16 free fermions in a dodecomino

· A B · ·
· C D E ·
F G H I J
· K L · ·

A to L are unit squares. Spinless fermions fill the lowest 16 levels λₙ of the continuum −∇² in their union, which has hard walls. Bound each level and the total energy. Which level is sin πx sin πy?

Bounds are rounded outwards (lower ones down, upper ones up). Gaps and percentages come from the printed bounds.

With area 12, the Li–Yau bound on the sum is 2π×16²/12 ≥ 134.0. Cutting the region into rectangles, and freeing each side that isn't entirely wall, lowers every level. A rectangle's levels are π² times the sum of (half-waves/length)² along x and y:

piece | size | hard on | levels/π²
ABCDGHKL | 2×4 | bottom, top | 0 + (1/4)² = 1/16; 0 + (1/2)² = 1/4; (1/2)² + (1/4)² = 5/16; (1/2)² + (1/2)² = 1/2; 0 + (3/4)² = 9/16; (1/2)² + (3/4)² = 13/16; 0 + 1 = 1; 1 + (1/4)² = 17/16; (1/2)² + 1 = 5/4; 1 + (1/2)² = 5/4; 0 + (5/4)² = 25/16; 1 + (3/4)² = 25/16; too high: (1/2)² + (5/4)² = 29/16
EI | 1×2 | bottom, top | 0 + (1/2)² = 1/4; 0 + 1 = 1; 1 + (1/2)² = 5/4; too high: 1 + 1 = 2
F | 1×1 | left, bottom, top | (1/2)² + 1 = 5/4; too high: (3/2)² + 1 = 13/4
J | 1×1 | right, bottom, top | (1/2)² + 1 = 5/4; too high: (3/2)² + 1 = 13/4

Hard partitions raise every level:

piece | size | levels/π²
ABCDGHKL | 2×4 | (1/2)² + (1/4)² = 5/16; (1/2)² + (1/2)² = 1/2; (1/2)² + (3/4)² = 13/16; 1 + (1/4)² = 17/16; (1/2)² + 1 = 5/4; 1 + (1/2)² = 5/4; 1 + (3/4)² = 25/16; (1/2)² + (5/4)² = 29/16; 1 + 1 = 2; (3/2)² + (1/4)² = 37/16; (1/2)² + (3/2)² = 5/2; (3/2)² + (1/2)² = 5/2; too high: 1 + (5/4)² = 41/16
E, F | 1×1 | 1 + 1 = 2; too high: 1 + 2² = 5
IJ | 2×1 | (1/2)² + 1 = 5/4; 1 + 1 = 2; too high: (3/2)² + 1 = 13/4

Crouzeix–Raviart levels μₙ on triangles of diameter at most h give 1/λₙ ≤ 1/μₙ + (0.1893h)² (Liu). This proves λ₁₉ ≥ 25.9, which lets the Lehmann–Goerisch method turn 18 piecewise polynomial Ritz functions into lower bounds. Level by level, there are four lower bounds and two upper ones:

n | ≥ cut | ≥ enclosing 5×4 box | ≥ Liu | ≥ Lehmann | ≤ Ritz | ≤ partitioned
1 | 0.61 | 1.01 | 2.15 | 2.17813 | 2.17814 | 3.09
2 | 2.46 | 2.19 | 4.54 | 4.58363 | 4.58365 | 4.94
3 | 2.46 | 2.86 | 5.29 | 5.34983 | 5.34986 | 8.02
4 | 3.08 | 4.04 | 7.81 | 7.89454 | 7.89456 | 10.49
5 | 4.93 | 4.16 | 9.14 | 9.29027 | 9.29034 | 12.34
6 | 5.55 | 5.94 | 9.87 | 10.02354 | 10.02359 | 12.34
7 | 8.01 | 6.02 | 11.61 | 11.74894 | 11.74899 | 12.34
8 | 9.86 | 6.93 | 12.86 | 13.02818 | 13.02823 | 15.43
9 | 9.86 | 7.13 | 14.10 | 14.34765 | 14.34774 | 17.89
10 | 10.48 | 8.78 | 14.64 | 14.87790 | 14.87798 | 19.74
11 | 12.33 | 9.10 | 15.83 | 16.08050 | 16.08057 | 19.74
12 | 12.33 | 10.26 | 17.27 | 17.54007 | 17.54051 | 19.74
13 | 12.33 | 10.48 | 18.90 | 19.25627 | 19.25654 | 19.74
14 | 12.33 | 11.44 | 19.35 | 19.73919 | 19.73922 | 22.83
15 | 12.33 | 11.86 | 21.97 | 22.49048 | 22.49246 | 24.68
16 | 15.42 | 12.33 | 22.45 | 22.97816 | 22.97970 | 24.68

Below, bracketing sums the cut and partitioned columns, and the finer Liu row and the last row sum theirs. The other rows are separate runs. Rows with a polynomial degree use Lehmann–Goerisch and Ritz, on meshes that are plain or graded towards the re-entrant corners. Liu's totals are compared with the last upper bound.

method | size | total ≥ | total ≤ | gap/upper | time
bracketing | 4 and 4 pieces | 134 | 249 | 46% | –
Liu, h = 0.50 | 270 edges | 168.9 | – | 20% | 50 ms
Liu, h = 0.13 | 4536 edges | 207.7 | – | 1.8% | 0.5 s
degree 2 | 79 functions | no bound, as Ritz value 18 is 29.62 | 233.8 | – | 8 ms
degree 3 | 190 functions | 197 | 213 | 7.5% | 30 ms
degree 3, graded | 700 functions | 205.2 | 211.9 | 3.2% | 80 ms
degree 5, graded | 3456 functions | 211.4072 | 211.4121 | 0.0023% | 0.3 s

The function sin πx sin πy vanishes on every grid line, so 2π² = 19.739… is an exact level. Only the enclosure of λ₁₄ contains it, so it is that level, and simple. It has 12 nodal domains, where Courant's theorem allows 14.